20 + 6 unequal charges on the sphere S² with the Coulomb repulsion 1/r

26 classical particles lie on the unit sphere in ℝ³: 20 of kind A with charge q = 1 and 6 of kind B with charge q = 4. A pair at chord distance r has the energy qq′ times 1/r. Enclose the lowest total energy E₀.

Bounds are rounded outwards (lower ones down, upper ones up). Unless stated otherwise, gaps come from the printed bounds, and shares of the gap are rounded so that they add up.

With t = x·y = 1 − r²/2, two unit charges have f(t) = 1/(2 − 2t)^(1/2). The zonal polynomials of S² are P₁ = t, P₂ = (3t² − 1)/2, P₃ = (5t³ − 3t)/2, P₄ = (35t⁴ − 30t² + 3)/8, … By the addition theorem, Σ_ij z_i z_j P_k(t_ij) ≥ 0 for any weights z.

First take z = q. Then any h = Σ c_k P_k ≤ f with c₁, c₂, … ≥ 0 gives E₀ ≥ [1936c₀ − 116h(1)]/2, as Σq = 44 and Σq² = 116. That is the Delsarte–Yudin problem for M = 484/29 ≈ 16.69 equal particles. If their low multipoles vanished, a particle's partners would have Σ t^j = M⟨t^j⟩ − 1, with the uniform average ⟨t^j⟩, that is −1, 4.5632, −1, 2.3379, −1, 1.3842, … The best h of degree m touches f at the nodes t of their Gauss or Radau rule, with weights w, and proves 58 Σ w f. The table uses the unrounded t and w.
m | t (w) | f(t) | lower bound
1 | −0.064 (15.69) | 0.6856 | 623.8
2 | −1 (3.87), 0.243 (11.82) | 0.5000, 0.8125 | 669.2
3 | −0.615 (7.62), 0.457 (8.07) | 0.5565, 0.9595 | 694.9
4 | −1 (1.64), −0.368 (7.67), 0.543 (6.38) | 0.5000, 0.6046, 1.047 | 703.6
5 | −0.817 (3.79), −0.162 (6.53), 0.589 (5.36) | 0.5246, 0.6559, 1.103 | 707.0
6 | −1 (0.43), −0.761 (3.75), −0.134 (6.24), 0.593 (5.27) | 0.5000, 0.5328, 0.6640, 1.108 | 707.2

A single h touches f at the same t for all pairs, whatever their charges. Instead give pairs of the kinds a and b their own h_ab = c_ab + Σ G_k[a, b] P_k ≤ f. If the matrices G_k are positive semidefinite, each multipole term T_k = ½ Σ_ij q_i q_j G_k[a_i, a_j] P_k(t_ij) is nonnegative, and E is a constant plus Σ_pairs qq′(f − h_ab) + Σ T_k. A certificate of degree 4, checked in interval arithmetic, is
h_AA = 0.85239 + 0.6234 P₁ + 0.4096 P₂ + 0.2506 P₃ + 0.112 P₄
h_AB = 0.84309 + 0.562 P₁ + 0.3267 P₂ + 0.1587 P₃ + 0.0509 P₄
h_BB = 0.82509 + 0.5067 P₁ + 0.2606 P₂ + 0.1022 P₃ + 0.0232 P₄
The G_k pass an exact positivity test, with determinants 3.3×10⁻⁵, 8.9×10⁻⁶, 0.00043, 7.6×10⁻⁶. The constant is qq′c_ab for each pair, less ½q² Σ_k G_k[a, a] for each particle:
E₀ ≥ 190 × 0.85239 + 480 × 0.84309 + 240 × 0.82509 − 10 × 1.3956 − 48 × 0.8927 = 707.8533.

Semidefinite programs give the best certificates. The middle columns are the dual optimum's nearest shell with at least 0.05 partners, as t (partners), and are uncertified.
degree | A around A | A around B | B around B | lower bound | seconds
1 | 0.014 (19) | −0.058 (20) | −0.135 (5) | 624.4 | 0.07
2 | 0.349 (15.18) | 0.248 (14.21) | 0.134 (4.07) | 670.5 | 0.1
4 | 0.691 (8.17) | 0.541 (7.36) | 0.36 (2.72) | 707.9 | 0.2
6 | 0.798 (4.75) | 0.599 (6.83) | 0.343 (2.42) | 715.64 | 0.2
9 | 0.821 (2.75) | 0.652 (7.34) | 0.4 (0.34) | 717.877 | 0.2
15 | 0.818 (2.65) | 0.656 (7.48) | 0.002 (3.93) | 717.921 | 0.5
24 | 0.818 (2.65) | 0.657 (7.48) | 0.005 (3.94) | 717.923 | 0.99

The best of 800 numerical descents (point group C2v) has its nearest pairs in these ranges (up to four in a row).
pairs | t (partners) | energy of all such pairs
A around A | 0.85 to 0.77 (2.9), 0.46 to 0.44 (1.2), 0.38 to 0.29 (2.6), 0.18 (0.1) | 157.5553
A around B | 0.69 to 0.62 (7), 0.28 to 0.17 (3), 0.05 (0.67), −0.27 to −0.3 (1) | 399.0740
B around B | 0.43 (0.33), 0.02 to −0.02 (2.67), −0.15 (1), −0.96 to −1 (1) | 161.4943
So 717.923 ≤ E₀ ≤ 718.124. Relative to the correlation energy (the 191.9 saved over random positions), the gap is 5.7% with a single h of degree 6, and with matrices 49% at degree 1, 25% at 2, 5.3% at 4, 1.3% at 6, 0.13% at 9, 0.11% at 15 and 0.10% at 24.

From unrounded values, the last gap comes from f − h on AB pairs (26%), f − h on AA pairs (17%), T₉ (14%), T₈ (8%) and other terms, each no larger (35% in all). In the degree-24 certificate, the top eigenvectors of G₁, G₂, …, times the charges, weight a B 3.41, 2.86, 2.22, 1.52, 0.77, 0.03, −0.68, −1.26 times as much as an A, against the charge ratio 4.